The bottom of a frustrated band on an infinite decorated chain of four sites per cell

The operator cᵢ† puts a particle on site i. H is the sum of h over all shifts of the site numbers by multiples of 4. Enclose the lowest one-particle energy E₀ for
  (a) h = (2c₁†c₂ + 2c₁†c₃ − c₂†c₅ + c₃†c₄ + 2c₃†c₇ + 2c₃†c₈ − c₄†c₆ − c₄†c₇ + h.c.) − c₄†c₄
  (b) h = (2c₁†c₂ + 2c₁†c₃ − 2c₂†c₅ + 2c₃†c₄ + c₃†c₇ − 2c₃†c₈ + 2c₄†c₆ + 2c₄†c₇ + h.c.) + c₁†c₁ + c₂†c₂ + c₃†c₃ + 2c₄†c₄
  (c) h = (−2c₁†c₂ − 2c₁†c₃ − c₂†c₅ + c₃†c₄ + c₃†c₇ − 2c₃†c₈ − c₄†c₆ − c₄†c₇ + h.c.) + c₃†c₃
  (d) h = (c₁†c₂ + c₁†c₃ + c₂†c₅ + c₃†c₄ + 2c₃†c₇ + c₃†c₈ + c₄†c₆ + c₄†c₇ + h.c.) − c₁†c₁ + 2c₂†c₂ + 2c₄†c₄

Bounds, including intermediate ones, are rounded outwards (lower ones down, upper ones up). Percentages come from the rounded numbers as printed.

(a) For amplitudes that gain a phase z = exp(ik) per cell, H becomes
  [0, 2 − z⁻¹, 2, 0]
  [2 − z, 0, 0, −z⁻¹]
  [2, 0, 2z + 2z⁻¹, 1 + 2z − z⁻¹]
  [0, −z, 1 + 2z⁻¹ − z, −1]
Making every hopping negative can only lower E₀, as replacing ψ by |ψ| shows. The least ratio Hψ/ψ of any positive ψ is then a lower bound (Barta). With all hoppings negative and z = 1, (4, 3, 9, 6) goes to (−27, −18, −68, −45), so E₀ ≥ −68/9 ≥ −7.56.

With the true signs, and x = cos k in [−1, 1], the leading minors of H + 5.4 are
  5.4
  4x + 24.16 ≥ 20.16, least at x = −1
  16x² + 118.24x + 108.864 ≥ 6.624, least at x = −1
  279.68x² + 446.336x + 192.2416 ≥ 14.1668, least at x ≈ −0.798
The last is never negative and the others are positive, so by Sylvester's criterion E₀ ≥ −5.4. But det(H + 5.3) = 269.52x² + 416.928x + 160.0711 is −0.9785 at x = −0.8, so a level lies below −5.3.

Hence −5.4 ≤ E₀ ≤ −5.3, a gap of 2.0% of the upper bound's depth below the spectrum's mean (at −1/4). Numerically (uncertified) E₀ ≈ −5.3080, so the lower bound has 92% of the slack.

(b) Now H(z) is
  [1, 2 − 2z⁻¹, 2, 0]
  [2 − 2z, 1, 0, 2z⁻¹]
  [2, 0, 1 + z + z⁻¹, 2 − 2z + 2z⁻¹]
  [0, 2z, 2 − 2z⁻¹ + 2z, 2]
With all hoppings negative and z = 1, (3, 3, 5, 4) goes to (−19, −17, −35, −28), so E₀ ≥ −7.

With the true signs, the leading minors of H + 4.8 are
  5.8
  8x + 25.64 ≥ 17.64, least at x = −1
  16x² + 97.68x + 125.512 ≥ 43.832, least at x = −1
  647.04x² + 553.824x + 126.1216 ≥ 7.6123, least at x ≈ −0.428
So E₀ ≥ −4.8. But det(H + 4.7) = 627.04x² + 524.086x + 82.7531 is −26.5549 at x = −0.4, so a level lies below −4.7.

Hence −4.8 ≤ E₀ ≤ −4.7, a gap of 1.7% of the upper bound's depth below the spectrum's mean (at 5/4). Numerically E₀ ≈ −4.7786, so the upper bound has 79% of the slack.

(c) Now H(z) is
  [0, −2 − z⁻¹, −2, 0]
  [−2 − z, 0, 0, −z⁻¹]
  [−2, 0, 1 + z + z⁻¹, 1 − 2z − z⁻¹]
  [0, −z, 1 − 2z⁻¹ − z, 0]
With all hoppings negative and z = 1, (4, 3, 6, 5) goes to (−21, −17, −34, −27), so E₀ ≥ −17/3 ≥ −5.67.

With the true signs, the leading minors of H + 5.2 are
  5.2
  −4x + 22.04 ≥ 18.04, least at x = 1
  −8x² + 19.28x + 115.848 ≥ 88.568, least at x = −1
  −265.92x² + 258.096x + 534.0896 ≥ 10.0736, least at x = −1
So E₀ ≥ −5.2. But det(H + 5.1) = −256.88x² + 241.722x + 484.4511 is −14.1509 at x = −1, so a level lies below −5.1.

Hence −5.2 ≤ E₀ ≤ −5.1, a gap of 1.9% of the upper bound's depth below the spectrum's mean (at 1/4). Numerically E₀ ≈ −5.1596, so the upper bound has 60% of the slack.

(d) Now H(z) is
  [−1, 1 + z⁻¹, 1, 0]
  [1 + z, 2, 0, z⁻¹]
  [1, 0, 2z + 2z⁻¹, 1 + z + z⁻¹]
  [0, z, 1 + z⁻¹ + z, 2]
With all hoppings negative and z = 1, (2, 1, 7, 3) goes to (−11, −5, −39, −16), so E₀ ≥ −39/7 ≥ −5.58.

With the true signs, the leading minors of H + 4.5 are
  3.5
  −2x + 20.75 ≥ 18.75, least at x = 1
  −8x² + 74x + 86.875 ≥ 4.875, least at x = −1
  −135x² + 388x + 531.1875 ≥ 8.1875, least at x = −1
So E₀ ≥ −4.5. But det(H + 4.4) = −130.24x² + 360.896x + 483.7616 is −7.3744 at x = −1, so a level lies below −4.4.

Hence −4.5 ≤ E₀ ≤ −4.4, a gap of 1.9% of the upper bound's depth below the spectrum's mean (at 3/4). Numerically E₀ ≈ −4.4488, so the lower bound has 51% of the slack.